Sums of squares for the XXZ chain

Each site n ∈ ℤ has a spin ½, with Pauli matrices Xₙ, Yₙ, Zₙ, and

H = Σₙ [XₙXₙ₊₁ + YₙYₙ₊₁ + 0.25 ZₙZₙ₊₁].

Bound the ground-state energy per site, e, by writing H as a constant plus squares.

Bounds are rounded outwards (lower ones down, upper ones up), but values after ≈ are rounded to the nearest. Gaps come from the printed numbers.

Term by term, e ≥ −2.25. Anticommuting terms do better: (X₁X₂ + Y₂Y₃)² = 2, which leaves 0.25Z₁Z₂, so e ≥ −0.25 − √2 ≥ −1.665.

A square A†A has a nonnegative mean, and a Pauli string's lies in [−1, 1]. Write ≃ for equality once summed over translates.
A = 7 + 5Y₁Y₂ + 4X₂X₃ + Z₂Z₃ has A†A = 91 + 70Y₁Y₂ + 56X₂X₃ − 8Y₂Y₃ + 14Z₂Z₃ ≃ 91 + 56X₁X₂ + 62Y₁Y₂ + 14Z₁Z₂.
The summand of H is then ≃ (1/62) A†A − 91/62 + (3/31) X₁X₂ + (3/124) Z₁Z₂, so e ≥ −91/62 − 3/31 − 3/124 = −197/124 ≈ −1.5887.

A better choice:
B = 6 + X₁X₂ + 4Y₁Y₂ + 3X₂X₃ + Z₂Z₃ has B†B = 63 + 12X₁X₂ + 48Y₁Y₂ − 8Z₁Z₂ + 36X₂X₃ − 6Y₂Y₃ + 12Z₂Z₃ + 6X₁X₃ ≃ 63 + 48X₁X₂ + 42Y₁Y₂ + 4Z₁Z₂ + 6X₁X₃.
C = 5 + 4X₁X₂ − X₂X₃ + 3Y₂Y₃ + Z₂Z₃ has C†C = 52 + 40X₁X₂ − 16X₂X₃ + 32Y₂Y₃ + 16Z₂Z₃ − 8X₁X₃ ≃ 52 + 24X₁X₂ + 32Y₁Y₂ + 16Z₁Z₂ − 8X₁X₃.
The summand of H is then ≃ (1/66) B†B + (1/88) C†C − 17/11 + (1/132) Z₁Z₂, so e ≥ −17/11 − 1/132 = −205/132 ≈ −1.5530.

Matrix-product states of bond dimension χ give e ≤ −1.349 (χ = 2), −1.376 (χ = 4) and −1.380 (χ = 8 to 32). From its unrounded means, the best has ⟨B†B⟩ = 6.33 and ⟨C†C⟩ = 6.36. With their weights these contribute 0.096 + 0.072 = 0.168 to its excess of about 0.173 over −205/132, and the leftover strings the rest. The best product state found has −1.000, which puts the correlation energy at about 0.380. Gaps to −1.380 below are fractions of that.

A semidefinite program finds the best squares built from all strings, of limited length, in a window of sites, with leftover terms of H bounded by their size:

most factors | most sites spanned | window | strings | e ≥ | gap | time
1 | 1 | 4 | 13 | −2.25 | 229% | 0.02 s
1 | 1 | 12 | 37 | −2.25 | 229% | 0.02 s
2 | 2 | 4 | 40 | −1.545 | 43% | 0.03 s
2 | 2 | 10 | 112 | −1.430 | 13% | 0.08 s
2 | 3 | 6 | 100 | −1.454 | 19% | 0.06 s
3 | 3 | 4 | 112 | −1.545 | 43% | 0.06 s
3 | 3 | 6 | 208 | −1.451 | 19% | 0.2 s
2 | 3 | 10 | 184 | −1.415 | 9.2% | 0.3 s
3 | 3 | 8 | 304 | −1.420 | 11% | 1 s
3 | 3 | 12 | 496 | −1.398 | 4.7% | 6 s
3 | 4 | 6 | 397 | −1.451 | 19% | 0.5 s
4 | 4 | 6 | 640 | −1.451 | 19% | 2 s

So −1.398 ≤ e ≤ −1.380. The lower bound comes from the row (3, 3, 12), by a separate certificate that is not printed. The row (2, 3, 10) falls from −1.415 to −1.447 when the squares may not use Zₙ anywhere, −1.434 without XₙYₙ₊₁, −1.434 without YₙXₙ₊₁, −1.416 without the identity, −1.416 without XₙXₙ₊₁, −1.416 without YₙYₙ₊₁, −1.416 without Xₙ and −1.416 without Yₙ. Other strings, which it uses no more than these, were not tested.

uncertified mean | best row's optimum | trial state
XₙXₙ₊₁ | −0.641 | −0.635
YₙYₙ₊₁ | −0.641 | −0.633
ZₙZₙ₊₁ | −0.464 | −0.454
XₙXₙ₊₂ | 0.371 | 0.363